Two protons and two neutrons in the 0f7/2 shell with pairing and a quadrupole force: bounds on the lowest I = 2, T = 0 level

Two protons and two neutrons occupy one j = 7/2 orbit, a finite basis of 16 states, as in the simplest model of ⁴⁴Ti on a ⁴⁰Ca core. In MeV,
H = −5 n₀ − 0.81 n₁ − 0.47 n₂ − 0.05 n₃ + 0.33 n₄ + 0.52 n₅ + 0.33 n₆ − 0.47 n₇,
where n_J counts the pairs of angular momentum J = 0, …, 7 (isospin 1 for even J, 0 for odd). The pair energies are those of a quadrupole–quadrupole attraction, rounded, with a further 4 MeV of attraction for J = 0. Bound E, the lowest of the four levels with total spin I = 2 and isospin T = 0.

Bounds are rounded outwards (lower ones down, upper ones up), and the certificate's collected terms down. Gaps and percentages come from the printed numbers.

⟨H⟩ depends only on the mean n_J ≥ 0, so minimizing it under any conditions that every state obeys bounds E from below. There are 4·3/2 = 6 pairs, so E ≥ 6·(−5) = −30. Written as a sum over pairs, T² fixes Y = n₀ + n₂ + n₄ + n₆ at T(T + 1)/2 + 3·4·2/8 = 3. Likewise I² fixes X = 2 n₁ + 6 n₂ + 12 n₃ + 20 n₄ + 30 n₅ + 42 n₆ + 56 n₇ at I(I + 1) + 4·2·j(j + 1) = 6 + 126 = 132. These sum rules give −16.64, at n₀ = 3, n₁ = 2/3 and n₇ = 7/3.

The square of the rank-k multipole operator (k = 2, …, 7) can't be negative. Recoupled into pairs, it is G_k = 4 + 2 Σ R_k(J) n_J ≥ 0, with R_k(J) = −8(−1)^J{7/2 7/2 J; 7/2 7/2 k} (a 6j symbol). The isovector one (k ≥ 1) is G′_k = 12 + 2 (Σ_(J even) − 3 Σ_(J odd)) R_k(J) n_J ≥ 0. The SO(5) quasi-spin Casimir gives n₀ = [(4 − v)(18 − v)/4 + t(t + 1)]/8 at seniority v and reduced isospin t. State counting allows (v, t) = (2, 1) and (4, 0), with n₀ = 5/4 and 0, so n₀ ≤ 5/4.

Of these 14 inequalities the minimum violates five. Each step imposes the violated one that raises the bound most. Only the closest runners-up are named.
1. Imposing n₀ ≤ 5/4 gives E ≥ −8.78, at n₀ = 5/4, n₁ = 31/36, n₂ = 7/4 and n₇ = 77/36. In its place, G₅ (which was −2.0) would give −13.70, G₇ (which was −0.96) would give −15.12 and G₃ (which was −1.8) would give −15.32.
Now all 14 hold. For a certificate, subtract the conditions with rounded multipliers, collect terms, and give all 6 pairs the lowest coefficient:
H ≥ H − 4.5 (5/4 − n₀) − 0.31 (Y − 3) − 0.0063 (X − 132)
≥ −3.864 − 0.810 n₀ − 0.823 n₁ − 0.818 n₂ − 0.126 n₃ − 0.106 n₄ + 0.331 n₅ − 0.245 n₆ − 0.823 n₇
≥ −3.864 − 6·0.823 ≥ −8.81. The unrounded certificate, which isn't printed, proves the stronger −8.78.
Leaving out one group at a time, the linear program falls to −12.90 without seniority, and can spare the G′_k, the even-rank G_k or the odd-rank G_k.

Trial states in this sector bound E from above. One of greatest G₂, with n_J ≈ 1.01, 0.73, 1.76, 0.26, 0.22, 0.01, 0.01, 2.00, gives E ≤ −7.34. The best I = 2, T = 0 vector in 65 determinants (20 ms), with n_J ≈ 1.21, 0.53, 1.52, 0.42, 0.17, 0.19, 0.09, 1.85, gives E ≤ −7.92. The best vector's excess of 0.89 MeV over −8.81 comes from the certificate's terms (multiplier times value in the unrounded state), led by 0.697·0.425 for n₃ (33%), 1.154·0.193 for n₅ (25%), 4.5·0.0354 for (5/4 − n₀) (18%), 0.717·0.171 for n₄ (14%) and 0.578·0.0909 for n₆ (6%).

For O of the form a†a†a† (T1) or a†a†a (T2), the three-body terms of O†O + OO† ≥ 0 cancel, which leaves 37 matrix conditions on the n_J, of size ≤ 8. Step 1 violates four, above all T2 at rank 5/2 and isospin 3/2. That one implies 22 n₀ + 103 n₁ + 21 n₂ + 109 n₃ + 29 n₄ + 62 n₅ + 61 n₆ − 82 n₇ ≥ 0, where step 1 has −22, and this cut alone gives −8.70. With all 37, a minimum (uncertified) has n_J ≈ 1.25, 0.95, 1.59, 0.02, 0.00, 0.00, 0.16, 2.03.
conditions | E ≥ | gap | time
sum rules | −16.64 | 115% | <1 ms
linear program | −8.78 | 11% | 2 ms
+ T1 | −8.78 | 11% | 30 ms
+ T2 | −8.67 | 9.9% | 70 ms
Gaps to the upper bound are shares of the 7.57 MeV of binding below −0.35, the mean energy of all T = 0 states. So −8.67 ≤ E ≤ −7.92 MeV, with the lower bound from the T2 row, whose own certificate isn't printed.

For 4 nucleons and I = 2, each isospin has its own value of Y, and so its own two lower bounds and upper bound:
T | levels | linear program | + T1, T2 | E ≤
0 | 4 | −8.78 | −8.67 | −7.92
1 | 3 | −7.06 | −6.82 | −4.92
2 | 2 | −2.86 | −2.47 | −2.15
This proves that T = 0 lies lowest, by at least 1.10 MeV.